Two equal rooms joined by three doors

The hard box 0 < x < 16, 0 < y < 11 has a thin hard wall at x = 8, open for 0 < y < 1, 2 < y < 4 and 7 < y < 10. Bound the lowest levels of the continuum −∇².

Bounds, including those on the lowest level's shift, are rounded outwards (lower ones down, upper ones up). Gaps and the shift come from the printed numbers.

Without the wall, the first levels are 377π²/30976 = 0.1201 and 185π²/7744 = 0.23578. With the doors shut, the first is 185π²/7744 = 0.23578. At energy E, the mode sin qy with q = mπ/11 has κ = √(q² − E), and with unit value at the wall and zero at both ends, its slope drops there by D = 2κ coth 8κ.

Weinstein's method lowers the levels by relaxing ψ = 0 on the wall to the single condition ∫gψ dy = 0. Take g = 2 on (1, 1.25), 2 on (1.25, 1.75), 7 on (1.75, 2), 10 on (4, 4.25), 4 on (4.25, 6.75), 12 on (6.75, 7), 7 on (10, 10.25) and 1 on (10.25, 11), so that G = ∫g sin qy dy = [2 cos(q) + 5 cos(7q/4) − 7 cos(2q) + 10 cos(4q) − 6 cos(17q/4) + 8 cos(27q/4) − 12 cos(7q) + 7 cos(10q) − 6 cos(41q/4) − cos(11q)]/q. At E = 0.216:

m | κ | D | G | G²/D ≤
1 | 0.36665i | −3.468 | 16.848 | −81.84
2 | 0.33207 | 0.6707 | 1.238 | 2.29
3 | 0.7198 | 1.440 | −5.765 | 23.09
4 | 1.0436 | 2.087 | 1.651 | 1.31
5 | 1.350 | 2.700 | 7.497 | 20.82
6 | 1.6494 | 3.299 | −1.637 | 0.82
7 | 1.9444 | 3.889 | 4.333 | 4.83
8 | 2.237 | 4.474 | −3.641 | 2.97
9 | 2.528 | 5.056 | −5.551 | 6.10
10 | 2.818 | 5.636 | −3.461 | 2.13

The later terms add at most 15.92, for a total of at most −1.56. A negative total means that the constraint removes the one level below E, so λ₁ ≥ 0.216. From above, let ψ solve −∇²ψ = Eψ in each room. Across the doors it is piecewise linear, with 0 at the ends and 0 at 0.5, 3 at 2.5, 4 at 3, 4 at 3.5, 5 at 7.5, 6 at 8.5 and 4 at 9.5. Its transform is F = [−6 sin(2q) + 4 sin(5q/2) + 2 sin(3q) + 8 sin(7q/2) − 8 sin(4q) − 10 sin(7q) + 9 sin(15q/2) + 3 sin(17q/2) + 6 sin(19q/2) − 8 sin(10q)]/q². At E = 0.22:

m | κ | D | F | F²D ≤
1 | 0.372066i | −4.467 | 12.484 | −696.1
2 | 0.3260 | 0.6591 | −6.424 | 27.2
3 | 0.7170 | 1.434 | 11.215 | 180.4
4 | 1.0417 | 2.083 | −3.603 | 27.1
5 | 1.349 | 2.698 | −7.782 | 163.4
6 | 1.648 | 3.296 | 1.703 | 9.6
7 | 1.9434 | 3.887 | −3.966 | 61.2
8 | 2.236 | 4.472 | 2.642 | 31.3
9 | 2.527 | 5.054 | 3.155 | 50.4
10 | 2.817 | 5.634 | 1.464 | 12.1

The later terms add at most 101.4, for a total of at most −32. This has the sign of ∫|∇ψ|² − Eψ², so λ₁ ≤ 0.22. With several functions of each kind the sums become matrices, whose negative eigenvalues count the levels. The first row below starts afresh, with a constant g on each piece of wall and a single hat function in each door, and later rows subdivide these, most finely near the wall's tips. Levels that the first row already fixes to within 0.05% are left out.

functions g, ψ | λ₁ | λ₃ | λ₅ | λ₁'s gap/shift | time
3, 3 | 0.2132 to 0.2227 | 0.400 to 0.451 | 0.593 to 0.636 | 51% | 0.2 s
13, 12 | 0.2164 to 0.2183 | 0.4364 to 0.4408 | 0.6084 to 0.6162 | 10% | 0.3 s
26, 25 | 0.21707 to 0.21755 | 0.4380 to 0.4392 | 0.6111 to 0.6132 | 2.6% | 0.5 s
55, 54 | 0.217274 to 0.217316 | 0.4385 to 0.4387 | 0.6119 to 0.6122 | 0.23% | 0.9 s

The shift of λ₁ from the shut room is 0.01846 to 0.01851, and the table divides by the first. This shift is also the splitting from the lowest odd state, since that ignores the doors.